A particle in a polyiamond of 43 triangles

·· ·· ·· ·· ▼A ▲B ▼C ▲D ▼E ··
·· ▼F ▲G ▼H ▲I ▼J ▲K ▼L ▲M ··
▼N ▲O ▼P ▲Q ▼R ▲S ▼T ▲U ▼V ··
▲W ▼X ▲Y ▼Z ▲a ▼b ▲c ▼d ▲e ▼f
▼g ▲h ▼i ▲j ▼k ▲l ▼m ▲n ▼o ··
·· ▼p ▲q ·· ·· ·· ·· ·· ·· ··

These equilateral triangles of side 1 are joined along their common edges. Bound the lowest eigenvalue λ₁ of the continuum −∇² with hard walls. How fast do the bounds converge?

Bounds are rounded outwards (lower ones down, upper ones up), and the tabulated levels μ are rounded down. Gaps and errors come from the printed numbers.

The area is 43√3/4, so Faber–Krahn gives λ₁ ≥ 0.9757. Along the three lattice directions, chord lengths ℓ are at most (5, 5, 5) in T; (6, 5, 4) in J, Q, R and Z; (5, 5, 4) in K, S, U, a, b, d and k. Each chord costs at least π²/ℓ², |∇ψ|² is 2/3 of the three squared derivatives' sum, and no triangle, listed or not, has a smaller Σ1/ℓ² than the first, so λ₁ ≥ (2π²/3)(1/25 + 1/25 + 1/25) ≥ 0.7895.

Crouzeix–Raviart functions are linear on each triangle and match only at edge midpoints. Their lowest level μ obeys μu = 16u − 4s, where s sums u over the other edges of an edge's two triangles. By Collatz–Wielandt, the largest s/u for any positive u on the 53 inner edges bounds μ from below:

edge | u | s | s/u ≤
AB | 16 | 19 + 39 = 58 | 3.625
BC | 19 | 16 + 39 + 15 = 70 | 3.685
BJ | 39 | 16 + 19 + 55 + 55 = 145 | 3.718
CD | 15 | 19 + 11 + 26 = 56 | 3.734
DE | 11 | 15 + 26 = 41 | 3.728
DL | 26 | 15 + 11 + 46 + 24 = 96 | 3.693
FG | 20 | 28 + 43 = 71 | 3.550
GH | 28 | 20 + 43 + 41 = 104 | 3.715
GP | 43 | 20 + 28 + 46 + 66 = 160 | 3.721
HI | 41 | 28 + 55 + 70 = 153 | 3.732
IJ | 55 | 39 + 41 + 70 + 55 = 205 | 3.728
IR | 70 | 41 + 55 + 80 + 84 = 260 | 3.715
JK | 55 | 39 + 55 + 46 + 65 = 205 | 3.728
KL | 46 | 26 + 55 + 65 + 24 = 170 | 3.696
KT | 65 | 55 + 46 + 79 + 62 = 242 | 3.724
LM | 24 | 26 + 46 + 16 = 88 | 3.667
MV | 16 | 24 + 35 = 59 | 3.688
NO | 23 | 46 + 39 = 85 | 3.696
OP | 46 | 43 + 23 + 39 + 66 = 171 | 3.718
OX | 39 | 23 + 46 + 27 + 48 = 144 | 3.693
PQ | 66 | 43 + 46 + 80 + 77 = 246 | 3.728
QR | 80 | 70 + 66 + 77 + 84 = 297 | 3.713
QZ | 77 | 66 + 80 + 66 + 75 = 287 | 3.728
RS | 84 | 70 + 80 + 79 + 84 = 313 | 3.727
ST | 79 | 65 + 84 + 84 + 62 = 295 | 3.735
Sb | 84 | 84 + 79 + 78 + 72 = 313 | 3.727
TU | 62 | 65 + 79 + 35 + 52 = 231 | 3.726
UV | 35 | 16 + 62 + 52 = 130 | 3.715
Ud | 52 | 62 + 35 + 57 + 39 = 193 | 3.712
WX | 27 | 39 + 11 + 48 = 98 | 3.630
Wg | 11 | 27 + 14 = 41 | 3.728
XY | 48 | 39 + 27 + 66 + 46 = 178 | 3.709
YZ | 66 | 77 + 48 + 46 + 75 = 246 | 3.728
Yi | 46 | 48 + 66 + 28 + 29 = 171 | 3.718
Za | 75 | 77 + 66 + 78 + 59 = 280 | 3.734
ab | 78 | 84 + 75 + 59 + 72 = 290 | 3.718
ak | 59 | 75 + 78 + 33 + 33 = 219 | 3.712
bc | 72 | 84 + 78 + 57 + 49 = 268 | 3.723
cd | 57 | 52 + 72 + 49 + 39 = 212 | 3.720
cm | 49 | 72 + 57 + 29 + 25 = 183 | 3.735
de | 39 | 52 + 57 + 16 + 18 = 143 | 3.667
ef | 16 | 39 + 18 = 57 | 3.563
eo | 18 | 39 + 16 + 12 = 67 | 3.723
gh | 14 | 11 + 28 + 13 = 52 | 3.715
hi | 28 | 46 + 14 + 13 + 29 = 102 | 3.643
hp | 13 | 14 + 28 + 4 = 46 | 3.539
ij | 29 | 46 + 28 + 33 = 107 | 3.690
jk | 33 | 59 + 29 + 33 = 121 | 3.667
kl | 33 | 59 + 33 + 29 = 121 | 3.667
lm | 29 | 49 + 33 + 25 = 107 | 3.690
mn | 25 | 49 + 29 + 12 = 90 | 3.600
no | 12 | 18 + 25 = 43 | 3.584
pq | 4 | 13 | 3.250

So μ ≥ 16 − 4×183/49 = 52/49, from cm. Liu's bound 1/λ₁ ≤ 1/μ + (0.1893h)² allows for what such functions miss on triangles of side h. With h = 1 it gives λ₁ ≥ 1.022. From above, take a continuous piecewise linear ψ with these values on the lattice with h = 1/2, where dots lie on the wall:

                 ·   ·   ·   ·   ·   ·   ·
                   ·   2   3   3   1   ·
     ·   ·   ·   ·   ·   6   7   5   ·
       ·   2   5   8  10  11   9   5   ·
 ·   ·   ·   8  12  15  16  14   9   4   ·
   ·   3   8  14  18  19  18  13   7   ·
     ·   7  13  18  20  20  16  10   ·   ·   ·
   ·   5  10  15  18  18  17  12   6   2   ·
 ·   2   6  10  13  14  14  11   7   3   ·
   ·   3   5   6   7   8   7   5   3   ·
     ·   1   ·   ·   ·   ·   ·   ·   ·
       ·   0   ·
         ·   ·   ·

With Σψ² = 7347 and Σψψ′ = 20236 over neighbouring pairs, λ₁ ≤ 32(22041 − 20236)/(22041 + 20236) ≤ 1.367. On finer meshes, the same two methods give:

h | edges | μ | lower | upper | gap/upper | time
1/2 | 235 | 1.2177 | 1.2045 | 1.3543 | 11% | 10 ms
1/4 | 986 | 1.25174 | 1.24824 | 1.30428 | 4.3% | 20 ms
1/8 | 4036 | 1.265678 | 1.26478 | 1.28674 | 1.7% | 60 ms
1/16 | 16328 | 1.2714403 | 1.271214 | 1.280123 | 0.70% | 1.0 s (also bounding λ₂ to λ₅)

Given λ₂ ≥ 2.71 from the last mesh, Lehmann–Goerisch with 3205 quartic functions narrows this to 1.275622 ≤ λ₁ ≤ 1.275661.

Against λ₁ ≈ 1.275642, halving h divides the lower bound's error by 2.60, 2.52 and 2.45 in turn, and the upper bound's by 2.75, 2.58 and 2.48. The widest corners are 300°, where ψ grows as r^(3/5), so the factor should tend to 2^(6/5) = 2.30 rather than 4.